Anticommutation bounds for the Kitaev–Γ model on a ring of 10

With Pauli matrices X, Y, Z on 10 sites, H is the sum of
2XᵢXⱼ − YᵢZⱼ − ZᵢYⱼ on i–j = 4–5, 6–7, 8–9
2YᵢYⱼ − XᵢZⱼ − ZᵢXⱼ on i–j = 1–2, 3–4, 9–10
2ZᵢZⱼ − XᵢYⱼ − YᵢXⱼ on i–j = 1–10, 2–3, 5–6, 7–8
Bound its lowest eigenvalue E₀.

Bounds, including those on the stars' eigenvalues, are rounded outwards (lower ones down, upper ones up). Percentages come from the printed bounds.

The 30 terms alone give E₀ ≥ −10×2 − 20×1 = −40. If strings P anticommute in pairs, (Σ cP)² = Σ c². Split H into such groups, and add up their minima:
  2X₄X₅ + 2Y₃Y₄ ≥ −√8
  −Y₄Z₅ − X₃Z₄ ≥ −√2
  −Z₄Y₅ − X₅Y₆ ≥ −√2
  2X₆X₇ + 2Z₅Z₆ ≥ −√8
  −Y₆Z₇ − Y₅X₆ ≥ −√2
  −Z₆Y₇ − X₇Y₈ ≥ −√2
  2X₈X₉ + 2Z₇Z₈ ≥ −√8
  −Y₈Z₉ − Y₇X₈ ≥ −√2
  −Z₈Y₉ − Z₉X₁₀ ≥ −√2
  2Y₁Y₂ + 2Z₂Z₃ ≥ −√8
  −X₁Z₂ − X₂Y₃ ≥ −√2
  −Z₁X₂ − X₁Y₁₀ ≥ −√2
  −Z₃X₄ − Y₂X₃ ≥ −√2
  2Y₉Y₁₀ + 2Z₁Z₁₀ ≥ −√8
  −X₉Z₁₀ − Y₁X₁₀ ≥ −√2
So E₀ ≥ −5×√8 − 10×√2 ≥ −28.285.

Or split H into stars, each with half of each of one site's bonds. Their lowest eigenvalues are at least −1.68 for {1…10}, so E₀ ≥ −16.8.

From above, take a stabilizer state with Y₆Z₇ = Z₈Y₉ = X₁Z₂ = Z₃X₄ = X₁Y₁₀ = X₅Y₆ = +1 and X₄X₅ = Y₉Y₁₀ = Z₂Z₃ = −1. Then Z₇Z₈ = X₄X₅·Y₆Z₇·Z₈Y₉·X₁Z₂·Z₃X₄·Y₉Y₁₀·X₁Y₁₀·Z₂Z₃·X₅Y₆ = −1. The other 20 terms average 0, as each anticommutes with one of these (Y₄Z₅ with Z₃X₄, Z₄Y₅ with Z₃X₄, X₆X₇ with X₅Y₆, Z₆Y₇ with X₅Y₆, X₈X₉ with Y₉Y₁₀, Y₈Z₉ with Y₉Y₁₀, Y₁Y₂ with X₁Y₁₀, Z₁X₂ with X₁Y₁₀, …). So E₀ ≤ −4×2 − 6×1 = −14.

Diagonalization certifies −15.09935 ≤ E₀ ≤ −15.09934. Relative to that upper bound, the groups are 87% off, the stars 11% and the stabilizer state 7.3%. A moment bound minimizes ⟨H⟩ requiring only ⟨O†O⟩ ≥ 0, for O in the span of 1 and:
  the 30 single Paulis (70 moments after symmetry): no gain over −40
  the 30 terms, knowing only which anticommute (Lovász): E₀ ≥ −28.285, 87% off
  the terms, with their true products (195 moments): E₀ ≥ −16.351, 8.3% off
  + all strings on a site or bond (450 moments, 0.2 s): E₀ ≥ −15.770, 4.4% off
  + products of touching terms (1416 moments, 2 s): E₀ ≥ −15.225, 0.83% off

Uncertified means of each type of term:
term | Lovász | last relaxation | a ground state
XX | −0.707 | −0.541 | −0.527
YZ | 0.707 | 0.206 | 0.170
ZY | 0.707 | 0.206 | 0.256
YY | −0.707 | −0.541 | −0.527
XZ | 0.707 | 0.206 | 0.170
ZX | 0.707 | 0.206 | 0.256
ZZ | −0.707 | −0.642 | −0.635
XY | 0.707 | 0.292 | 0.234
YX | 0.707 | −0.012 | 0.053